Rydberg blockade on a ring of 19, at detuning Δ = 3

19 atoms are numbered around a ring, and neighbours are blockaded. No such pair may be doubly excited. In units of half the Rabi frequency, H = −Σ σˣᵢ − Δk on the allowed configurations, where k counts excited atoms and Δ = 3. Bound the lowest energy E₀.

Bounds, including those on Hψ/ψ, ⟨k⟩ and the cliques' levels, are rounded outwards (lower ones down, upper ones up). Widths come from the printed bounds.

Keeping the blockade only inside the cliques {1,19}, {2,3}, {4,5}, {6,7}, {8,9}, {10,11}, {12}, {13,14}, {15,16}, {17,18} enlarges the space, which can only lower the energy. Each clique is then a superatom whose drive grows as √size, with lowest level −(3 + √(9 + 4×2))/2 > −3.562 and −(3 + √(9 + 4×1))/2 > −3.303, so E₀ ≥ −9×3.562 − 3.303 = −35.361.

Off-diagonal elements are ≤ 0, so E₀ ≥ min Hψ/ψ for any ψ > 0 (Barta). The N(k) configurations with k excitations leave at most F(k) atoms free to be excited. Take ψ = 1.7ᵏ. Then Hψ/ψ (last column) is lowest for an excited set that leaves the most free:
k | N | such a set | its free atoms | F | −k/1.7 − 3k − 1.7F ≥
0 | 1 | {} | {1…19} | 19 | −32.3
1 | 19 | {1} | {3…18} | 16 | −30.79
2 | 152 | {1,3} | {5…18} | 14 | −30.98
3 | 665 | {1,3,5} | {7…18} | 12 | −31.17
4 | 1729 | {1,3,5,7} | {9…18} | 10 | −31.36
5 | 2717 | {1,3,5,7,9} | {11…18} | 8 | −31.55
6 | 2508 | {1,3,5,7,9,11} | {13…18} | 6 | −31.73
7 | 1254 | {1,3,5,7,9,11,13} | {15,16,17,18} | 4 | −31.92
8 | 285 | {1,3,5,7,9,11,13,15} | {17,18} | 2 | −32.11
9 | 19 | {1,3,5,7,9,11,13,15,17} | {} | 0 | −32.3
So this ψ gives E₀ ≥ −32.30. From above, ψ = 3.3ᵏ weights the rows by N×10.89ᵏ, mostly k = 6 (3.4%), k = 7 (18.3%), k = 8 (45.2%) and k = 9 (32.8%). The unrounded weights give ⟨k⟩ ≥ 8.067, so E₀ ≤ −(3 + 2/3.3)⟨k⟩ ≤ −29.09.

Now let ψ be any function of k. Barta gives E₀ ≥ −32.06 if every ratio r(k) = ψ(k+1)/ψ(k) has F(k)r(k) ≤ 32.06 − 3k − k/r(k−1). Rounding each down:
  r(0) = 32.06/19 → 1.687
  r(1) = (32.06 − 3 − 1/1.687)/16 → 1.779
  r(2) = (32.06 − 6 − 2/1.779)/14 → 1.781
  r(3) = (32.06 − 9 − 3/1.781)/12 → 1.781
  r(4) = (32.06 − 12 − 4/1.781)/10 → 1.781
  r(5) = (32.06 − 15 − 5/1.781)/8 → 1.781
  r(6) = (32.06 − 18 − 6/1.781)/6 → 1.781
  r(7) = (32.06 − 21 − 7/1.781)/4 → 1.782
  r(8) = (32.06 − 24 − 8/1.782)/2 → 1.785
and finally 32.06 − 27 − 9/1.785 ≈ 0.018 ≥ 0. This is a tridiagonal eigenproblem with squared off-diagonals (k+1)F(k) = 19, 32, 42, 48, 50, 48, 42, 32, 18. Rayleigh's upper bound replaces F(k) by its mean (k+1)N(k+1)/N(k), giving 19, 2²×152/19 ≈ 32.0, 3²×665/152 ≈ 39.4, 4²×1729/665 ≈ 41.6, 5²×2717/1729 ≈ 39.3, 6²×2508/2717 ≈ 33.2, 7²×1254/2508 ≈ 24.5, 8²×285/1254 ≈ 14.5, 9²×19/285 ≈ 5.40.

Barta's and Rayleigh's bounds, each optimized separately, with parameters counted after symmetry and widths relative to the 3.3099 that driving provably gains below −27:
  ψ(k), from the two tridiagonal eigenvalues (9 parameters): [−32.0540, −29.2072], 86%
  × a factor per free atom (10 parameters, 0.1 s): [−30.7187, −30.0325], 21%
  eigenvector (all 9349 configurations): [−30.3100, −30.3099]

Eigenvectors also give E₀ ≥ −28.3067 at Δ = 2.75 and −32.3438 at 3.25. By concavity in Δ, the ground state's ⟨k⟩ lies between 4(30.3099 − 28.3067) = 8.0128 and 4(32.3438 − 30.3099) = 8.1356. So a measurement finds one of the 19 maximum independent sets with probability ≥ ⟨k⟩ − 8 ≥ 0.0128 (numerically 0.38).